A pentagon in the magnetic field B = 0.4

The vertices are (0, 0), (8, 0), (9, 5), (6, 7) and (1, 7). Bound the lowest eigenvalue λ₁ of the continuum (−i∇ − A)², with curl A = B and hard walls.

Bounds, including that on |A|, are rounded outwards (lower ones down, upper ones up). Percentages come from the printed bounds.

The flux is 0.4×54/2π = 3.44 quanta. Take A = B(−0.6y + 1.9, 0.4x − 1.5).

corner | A/B | squared
(0, 0) | (1.9, −1.5) | 5.86
(8, 0) | (1.9, 1.7) | 6.5
(9, 5) | (−1.1, 2.1) | 5.62
(6, 7) | (−2.3, 0.9) | 6.1
(1, 7) | (−2.3, −1.1) | 6.5

So |A| ≤ 2.55B, and by the triangle inequality no √λₙ moves faster than 2.55 per unit of B. If the bound so carried for level n exceeds Ritz value n − 1, Lehmann–Goerisch restores tight lower bounds below n. Each step thus spends at least one level. At B = 0, where Lehmann–Goerisch starts the chain from Liu's bound on a higher level, 0.36244 ≤ λ₁ ≤ 0.36246. Each row carries one bound to the next field, checks it against the Ritz value below it, and encloses λ₁ there.

at the old B | new B | carried bound | Ritz | λ₁
λ₂₂ ≥ 6.123 | 0.002 | (√6.123 − 0.0051)² ≥ 6.097 | λ₂₁ ≤ 5.901 | 0.3624 to 0.3625
λ₂₁ ≥ 5.847 | 0.004 | (√5.847 − 0.0051)² ≥ 5.822 | λ₂₀ ≤ 5.720 | 0.3624 to 0.3625
λ₁₉ ≥ 5.589 | 0.022 | (√5.589 − 0.0459)² ≥ 5.374 | λ₁₈ ≤ 5.300 | 0.3628 to 0.3629
λ₁₈ ≥ 5.262 | 0.044 | (√5.262 − 0.0561)² ≥ 5.007 | λ₁₇ ≤ 4.946 | 0.3641 to 0.3642
λ₁₇ ≥ 4.898 | 0.048 | (√4.898 − 0.0102)² ≥ 4.852 | λ₁₆ ≤ 4.773 | 0.3644 to 0.3645
λ₁₆ ≥ 4.729 | 0.076 | (√4.729 − 0.0714)² ≥ 4.423 | λ₁₅ ≤ 4.363 | 0.3674 to 0.3675
λ₁₅ ≥ 4.324 | 0.096 | (√4.324 − 0.051)² ≥ 4.114 | λ₁₄ ≤ 4.081 | 0.3704 to 0.3705
λ₁₃ ≥ 3.985 | 0.13 | (√3.985 − 0.0867)² ≥ 3.646 | λ₁₂ ≤ 3.625 | 0.3770 to 0.3771
λ₁₂ ≥ 3.597 | 0.142 | (√3.597 − 0.0306)² ≥ 3.481 | λ₁₁ ≤ 3.454 | 0.3798 to 0.3799
λ₁₁ ≥ 3.440 | 0.19 | (√3.440 − 0.1224)² ≥ 3.000 | λ₁₀ ≤ 2.987 | 0.3934 to 0.3935
λ₁₀ ≥ 2.973 | 0.202 | (√2.973 − 0.0306)² ≥ 2.868 | λ₉ ≤ 2.843 | 0.3974 to 0.3975
λ₉ ≥ 2.827 | 0.234 | (√2.827 − 0.0816)² ≥ 2.559 | λ₈ ≤ 2.540 | 0.4091 to 0.4092
λ₈ ≥ 2.528 | 0.258 | (√2.528 − 0.0612)² ≥ 2.337 | λ₇ ≤ 2.314 | 0.4189 to 0.4190
λ₇ ≥ 2.310 | 0.308 | (√2.310 − 0.1275)² ≥ 1.938 | λ₆ ≤ 1.929 | 0.4421 to 0.4422
λ₆ ≥ 1.921 | 0.342 | (√1.921 − 0.0867)² ≥ 1.688 | λ₅ ≤ 1.674 | 0.4599 to 0.4600
λ₅ ≥ 1.669 | 0.376 | (√1.669 − 0.0867)² ≥ 1.452 | λ₄ ≤ 1.435 | 0.4793 to 0.4794
λ₄ ≥ 1.433 | 0.4 | (√1.433 − 0.0612)² ≥ 1.290 | λ₃ ≤ 1.073 | 0.493866 to 0.493872

After 17 steps with 491 quintic functions (4.6 s), 0.493866 ≤ λ₁ ≤ 0.493872, a width of 0.0046% of the magnetic shift, which is about 0.493872 − 0.36244 = 0.131432. Also 0.7166 ≤ λ₂ ≤ 0.7167 and 1.072 ≤ λ₃ ≤ 1.073. The Landau bound λ₁ ≥ B reaches 81% of λ₁, and the diamagnetic bound, which is the field-free 0.36244, reaches 73%. Uncertified, the field-free state has the position covariance C ≈ [2.07, 0.0002; 0.0002, 1.55], so its shift B² det C/tr C ≈ 0.142 in the best linear gauge is 1.08 times the true one.